Barta bounds for the even (0,1) level of charges 1 and 1 in a plane at R = 5

An electron in ℝ² has H = −½Δ − 1/r_A − 1/r_B in atomic units, with A and B fixed 5 apart. With ξ = (r_A+r_B)/5 and η = (r_B−r_A)/5, the even (0,1) state is f(ξ)g(η), where f has no node and g has one node. We enclose its energy E without any integral.

Bounds are rounded outwards (lower ones down, upper ones up). Gaps come from the printed bounds.

For E = −(2/25)p², 2r_Ar_B(H−E) acts on fg as the sum of
X = −(ξ²−1)∂² − ξ∂ + p²(ξ²−1) − 10ξ and Y = −(1−η²)∂² + η∂ + p²(1−η²).
X's lowest eigenvalue α and Y's second β grow with p and cancel at this level, so α + β ≥ 0 at some p proves E ≥ −(2/25)p². Barta's inequality, applied between the nodes, keeps them within the ranges of Xf/f and Yg/g for trial functions with the right numbers of nodes. These ratios have poles unless Xf and Yg vanish at the nodes.

From below, take p = 5.26, t = (ξ−1)/(ξ+1) in [0,1), and f = (ξ+1)^(0.46) e^(−5.26ξ). Then Xf/f has the term (10.52×0.96 − 10)ξ ≥ 0.0992, and the rest is −5.0692 + 0.0184t, which runs from −5.0692 at t = 0 to −5.0508 at 1. Adding the ξ term's 0.0992, α ≥ −4.970.
Put g = ηexp(∫v dη) with v = 6.4η − 3.46η³ + 1.05η⁵. Then Yg/g = 27.6676 − 27.6676η² − (1−η²)(6.4 + 30.58η² − 39.038η⁴ + 25.4116η⁶ − 7.266η⁸ + 1.1025η¹⁰) + η(6.4η − 3.46η³ + 1.05η⁵) − (11.8 − 19.72η² + 9.02η⁴ − 2.1η⁶), the last bracket coming from differentiating the factor η. That is
9.4676 − 25.7276η² + 57.138η⁴ − 61.2996η⁶ + 32.6776η⁸ − 8.3685η¹⁰ + 1.1025η¹²,
whose turning and end values are 9.4676 at η = 0, 4.9954 at ±0.78, 5.0010 at ±0.87, 4.9877 at ±0.98 and 4.9900 at ±1. So β ≥ 4.987, α + β ≥ 0.017, and E ≥ −(2/25)(5.26)² ≥ −2.214. Here and below, coefficients are shown rounded, but each step and value uses the exact ones.

From above, take p = 5.2, and f = (ξ+1)^(0.46) e^(−5.2ξ). Then Xf/f has the term (10.4×0.96 − 10)ξ ≤ −0.016, and the rest is −5.014 + 0.0184t, which runs from −5.0140 at t = 0 to −4.9956 at 1. Adding the ξ term's −0.016, α ≤ −5.011.
Put g = ηexp(∫v dη) with v = 7.69η − 6.14η³ + 2.44η⁵. Then Yg/g = 27.04 − 27.04η² − (1−η²)(7.69 + 40.7161η² − 82.2332η⁴ + 75.2268η⁶ − 29.9632η⁸ + 5.9536η¹⁰) + η(7.69η − 6.14η³ + 2.44η⁵) − (14.38 − 27.66η² + 17.16η⁴ − 4.88η⁶)
= 4.97 − 24.7161η² + 99.6493η⁴ − 150.14η⁶ + 105.19η⁸ − 35.9168η¹⁰ + 5.9536η¹²,
whose turning and end values are 4.9700 at η = 0, 2.9685 at ±0.44, 4.9784 at ±0.90, 4.9571 at ±0.96 and 4.9900 at ±1. So β ≤ 4.990, α + β ≤ −0.021, and E ≤ −(2/25)(5.2)² ≤ −2.163.

At p = 5.26, β's floor 4.987 becomes −1.41 without the coefficient 6.4, −3.69 without the coefficient −3.46 and 3.94 without the coefficient 1.05. Without (ξ+1)^(0.46), Xf/f would fall like −4.74ξ and give no bound.

Tuning p and the polynomials in the two exponents, of the listed degrees in t and η, gives these bounds on E. It starts from a fit to the finite-difference results below. The slack is how far the floors lie under α and β at the true p.
degrees | lower | upper | gap/(−E) | slack under α, β | time
0, 0 | −6.53 | −0.55 | 272% | 0.0005, 4 | 9 ms
0, 2 | −2.31 | −1.56 | 34% | 0.0005, 0.3 | 80 ms
1, 4 | −2.22 | −2.08 | 6.4% | <10⁻⁶, 0.04 | 0.2 s
1, 6 | −2.204 | −2.181 | 1.0% | <10⁻⁶, 0.009 | 0.2 s
2, 8 | −2.2013 | −2.1965 | 0.22% | <10⁻⁶, 0.002 | 0.2 s
3, 12 | −2.20046 | −2.20013 | 0.015% | <10⁻⁶, 0.0002 | 0.5 s
4, 16 | −2.200386 | −2.200345 | 0.0019% | <10⁻⁶, 7×10⁻⁵ | 0.6 s

Finite differences, uncertified, give E ≈ −2.20037 and α = −β ≈ −4.982.